Weighted clusters for the SU(4) Heisenberg model on the bond-decorated Shastry–Sutherland lattice, J = (1, 1, 1)

SU(4) spins, each with four colours, sit on the infinite Shastry–Sutherland lattice with an extra site on every bond. Its 2D cell has 14 sites (A1 to A4, B1 to B8, C1, C2), and B6(0,−1) is B6 shifted by (0,−1) cells. Each cell's 20 bonds form three symmetry classes:
class 1, J₁ = 1: A1–B3, A1–B4, A2–B2, A2–B5, A3–B6(0,−1), A3–B8, A4–B1, A4–B7 (making three-site paths)
class 2, J₂ = 1: A1–B1, A1–B2, A2–B4(1,0), A2–B6, A3–B5, A3–B7, A4–B3(0,−1), A4–B8(−1,0) (making three-site paths)
class 3, J₃ = 1: A1–C1, A2–C2, A3–C1(1,−1), A4–C2 (making three-site paths)
H = Σ J Pᵢⱼ counts each bond once. Pᵢⱼ swaps two sites' colours. Bound the ground-state energy per site, e.

Bounds are rounded outwards (lower ones down, upper ones up). Unless stated otherwise, gaps and percentages come from the printed numbers.

Let p₁, p₂, p₃ be the means of ⟨P⟩ over each class. Then e = (4/7)p₁ + (4/7)p₂ + (2/7)p₃. The contents of Young diagrams with at most four rows show 2p₁ + 2p₂ + p₃ ≥ −3 on a five-arm star (A1, B1, B2, B3, B4, C1). Multiplying by 2/7 gives e ≥ −0.8572.

Any state bounds e from above. These repeat a unit along the given cell vectors, perhaps with commuting or disjoint gates on top, so that interval arithmetic can evaluate them on the infinite lattice.
optimized unit | repeated by | e ≤
14 unentangled spins | (1,0) (0,1) | 10⁻⁶
three 8-site and one 4-site cluster | (1,1) (1,−1) | −0.6320
three 8-site and one 4-site cluster joined by eight 2-site gates | (1,1) (1,−1) | −0.6411

For Anderson's cluster bound, spread one cell's total couplings, 8 for p₁, 8 for p₂ and 4 for p₃, over the matching terms in a cluster, to make an operator W. Averaged over its symmetry copies, ⟨W⟩ = 14e in the ground state, so e ≥ λ/14 for its lowest eigenvalue λ. The weights can be tuned, and other terms added with weights that cancel over equivalent places, since neither changes that average. These are four of 28 clusters tried with tuned weights, each the best trade-off of bound and simplicity in its size range, except III, picked as a weaker contrast:
I, A1 with its five neighbours: A1, C1, B3, B4, B1, B2
II, a class-1 bond with its five neighbours and one further site: A1, B3, C1, B2, B4, B1, A4(0,1), A3(−1,1)
III, a class-3 bond with two of its five neighbours and four further sites: A1, C1, B1, B2, A2, A4, B3(0,−1), B4(1,0)
IV, a class-1 bond with its five neighbours and three further sites: A1, B3, C1, B2, B4, B1, A4(0,1), B8(−1,1), A3(−1,1), A2

The table has certified lower bounds on e, with the number of free weights in brackets. The gap is from a row's best bound to the best trial state's energy, relative to 0.9982, that state's depth below the infinite-temperature energy 5/14.
cluster | sites | bonds by class | equal weights | tuned weights | added pair terms | added three-site terms | gap | seconds
I | 6 | 2+2+1 | −0.8572 | none free | none free | none free | 22% | <0.1
II | 8 | 2+3+2 | −0.9947 | −0.8535 (4) | −0.8519 (11) | −0.8512 (26) | 21% | 0.6
III | 8 | 2+4+1 | −1.2513 | −1.1893 (1) | none free | none free | 55% | 0.3
IV | 10 | 4+4+2 | −1.0456 | −0.8454 (7) | −0.8437 (19) | not run | 20% | 7
On IV, tuned weights close 49% of the gap from −1.0456 and added pair terms 0.42%. The 6 sites of I beat the 8 of III by 0.3321.

Number the sites of IV from 1 to 10. Each row's terms share its weight evenly.
for | terms | equal weight | mean in a ground state of that W | tuned weight
p₁ | 1–2 | 2 | −0.397 | 4.09
p₁ | 1–5 | 2 | −0.934 | 3.22
p₁ | 4–10 | 2 | −0.962 | 0.67
p₁ | 8–9 | 2 | −0.931 | 0.02
p₂ | 1–4 | 2 | −0.177 | 4.09
p₂ | 1–6 | 2 | −0.934 | 3.22
p₂ | 2–7 | 2 | −0.828 | 0.67
p₂ | 7–8 | 2 | −0.931 | 0.02
p₃ | 1–3 | 2 | −0.397 | 3.68
p₃ | 3–9 | 2 | −0.828 | 0.32
Equal weights let p₂ be −0.934 on 1–6 but −0.177 on the equivalent 1–4. Tuning gives these two terms the weights 3.2 and 4.1, and both means become −0.593 in a mixture of the tuned W's lowest states. For the Young diagrams [3,3,3,1], [4,2,2,2], [3,3,2,2], [5,2,2,1], [4,3,2,1], W's lowest levels are −11.8364, −11.8359, −11.8340, −11.8284, −11.8261, and no other sector goes below the least of them. With these rounded weights, interval Cholesky factorization proves W ≥ −11.8365, so e ≥ −0.8455. The table's −0.8454 comes from a separate certificate, with the weights tuned to seven decimals.

That optimum still tells apart operators that the lattice makes equivalent. Added terms equalize the sets (a), (b) and (c) in turn, each the best of up to four tried, using five of the twelve further free weights.
set | added terms | mean just before its turn | weight
(a) | P on 1–8 | 0.360 | 0.014
(a) | P on 2–9 | 0.330 | 0.017
(a) | P on 5–9 | 0.127 | −0.017
(a) | P on 6–10 | 0.083 | −0.014
(b) | P on 2–4 | −0.050 | 0.038
(b) | P on 5–6 | −0.626 | −0.038
(c) | P on 3–4 | 0.127 | 0.012
(c) | P on 3–6 | −0.341 | −0.012
The ten earlier weights are now 4.014, 3.247, 0.73, 0.009, 4.015, 3.257, 0.718, 0.01, 3.634, 0.366. With this rounding, W ≥ −11.8246, so e ≥ −0.8447, a gain of 0.0008. With unrounded weights, the three steps bring 29%, 47% and 24% of the gain. The table's −0.8437 comes from a separate certificate, with all 19 free weights tuned to seven decimals.

The best lower bound is the table's entry for IV with added pair terms, whose certificate isn't printed. So −0.8437 ≤ e ≤ −0.6411, which is 0.6411 to 0.8437 below the unentangled state's 0.
uncertified mean | optimum of cluster IV | best trial state | difference × coefficient in e
p₁ | −0.6002 | −0.3367 | 0.1506
p₂ | −0.5943 | −0.5562 | 0.0218
p₃ | −0.5638 | −0.4583 | 0.0301
The last column adds up to 0.2025, which differs from cluster IV's gap of 0.2026 owing to rounding.

Retuning cluster II, without added terms, at other values of J₃ gives these bounds, beside its uncertified means:
J₃ | e ≥ | p₁ | p₂ | p₃
0.25 | −0.8085 | −0.68 | −0.74 | 0.06
0.5 | −0.8090 | −0.63 | −0.76 | −0.08
0.75 | −0.8198 | −0.56 | −0.77 | −0.27
1.25 | −0.8938 | −0.44 | −0.76 | −0.58
1.5 | −0.9366 | −0.43 | −0.75 | −0.61
2 | −1.0282 | −0.39 | −0.74 | −0.67
Used as a trial state at another J₃, the original ground state has energy e + ((2/7)p₃)(J₃ − 1), which can't be below that row's bound. Since e ≤ −0.6411, J₃ = 0.25 gives p₃ ≤ (−0.8085 + 0.6411)/(−3/14) ≤ 0.782.